Ising ring of five spins with a mode that stretches one bond and shortens another

With Pauli matrices X, Y, Z, and no cut-off on the quanta, whose energy is the unit,
H = h + a†a + gV(a + a†), g = 0.6,
h = X₁ + X₂ + X₃ + X₄ + X₅ + Z₁Z₂ + Z₁Z₅ + Z₂Z₃ + Z₃Z₄ + Z₄Z₅,
V = Z₂Z₃ − Z₃Z₄.
Enclose the lowest energy E.

Bounds are rounded outwards (lower ones down, upper ones up). Gaps come from the printed numbers.

h has the lowest level −6.1554. With |A|² = A†A, dropping |a + gV|² leaves h − 0.36V² ≥ −6.963, where
V² = 2 − 2Z₂Z₄.
The bound ignores the commutators
C = [h, V] = −2i(Y₂Z₃ + Z₂Y₃ − Y₃Z₄ − Z₃Y₄),
D = [V, C] = −4(X₂ + X₄) − 8X₃ + 8Z₂X₃Z₄,
C†C = 16 + 8(X₂X₃ − Y₂Y₄ − Z₂Z₄ + X₃X₄).

Eigenstates have ⟨[H, Va]⟩ = ⟨(C − V)a − gV²⟩ = 0. Adding cg times this and its adjoint turns the square into |a + g(1 − c)V − gcC|², and leaves h − g²[(1 + c²)V² − c(1 − c)D + c²C†C]. Its lowest level, a lower bound on E for any c, is at least −6.705 at c = 0.05, −6.541 at 0.1, −6.469 at 0.15, −6.486 at 0.2 and −6.591 at 0.25 (near the best of eleven values tried, 10 ms in all). For c = 0.15 the operator is
h − 0.3681V² + 0.0459D − 0.0081C†C = −0.8658 + X₁ + X₅ + 0.8164(X₂ + X₄) + 0.6328X₃ + Z₁Z₂ + Z₁Z₅ + Z₂Z₃ + Z₃Z₄ + Z₄Z₅ − 0.0648(X₂X₃ − Y₂Y₄ + X₃X₄) + 0.801Z₂Z₄ + 0.3672Z₂X₃Z₄.

The adiabatic bound works with the coordinate q = (a + a†)/2 instead. The zero-point energy of an oscillator of frequency κ gives a†a ≥ (1 − κ²)q² − (1 − κ)/2, and what is left can be minimized at each q. The lowest level of h + 1.2qV is concave in q, so it lies above its chords, and its slope is at most 2.4 in size. At q = 0, ±0.2, …, ±1.4 it is at least −6.156, −6.184, −6.271, −6.42, −6.632, −6.903, −7.223, −7.582. With κ = 0.5 the worst piece is −6.156 − 0.14q + 0.75q² − 0.25, at q ≈ 0.093, so E ≥ −6.413. A finer and wider grid gives −6.406 at κ = 0.5, and a coherent state at q = 0 gives E ≤ −6.155.

Ritz gives −6.295 with 1 quantum, −6.330 with 2, −6.34391 with 4 and −6.3447463 with 8. From below, E ≥ x if every 32×32 pivot Fₙ = h + n − x − (n + 1)g²VFₙ₊₁⁻¹V is positive, where a completed square shows Fₙ ≥ n/2 for large n. With that and Ritz at 19 quanta, E is in [−6.3447469, −6.3447468] (60 ms). Relative to the shift from h's level (≈ 0.189) the gaps are 327% (square), 66% (commutator) and 32% (adiabatic).

uncertified means | h | V² | D | C†C
lowest level at c = 0 | −5.99 | 2.71 | 16.98 | 29.70
at c = 0.15 | −6.08 | 2.36 | 15.77 | 29.44
Ritz state, with ⟨a†a⟩ ≈ 0.13 | −5.92 | 2.19 | 13.09 | 28.72

As g varies, with the lower bounds on the left:
g | square | commutator (c) | adiabatic (κ) | E | coherent state
0.15 | −6.196 | −6.172 (0.15) | −6.171 (0.97) | [−6.164, −6.163] | −6.155
0.3 | −6.324 | −6.222 (0.15) | −6.206 (0.9) | [−6.192, −6.191] | −6.155
0.45 | −6.567 | −6.316 (0.15) | −6.281 (0.75) | [−6.246, −6.245] | −6.155
0.6 | −6.963 | −6.469 (0.15) | −6.406 (0.5) | [−6.345, −6.344] | −6.155
0.9 | −8.366 | −7.334 (0.1) | −7.596 (0.1) | [−7.178, −7.177] | −7.116
1.2 | −10.650 | −9.609 (0.05) | −9.954 (0.05) | [−9.475, −9.474] | −9.462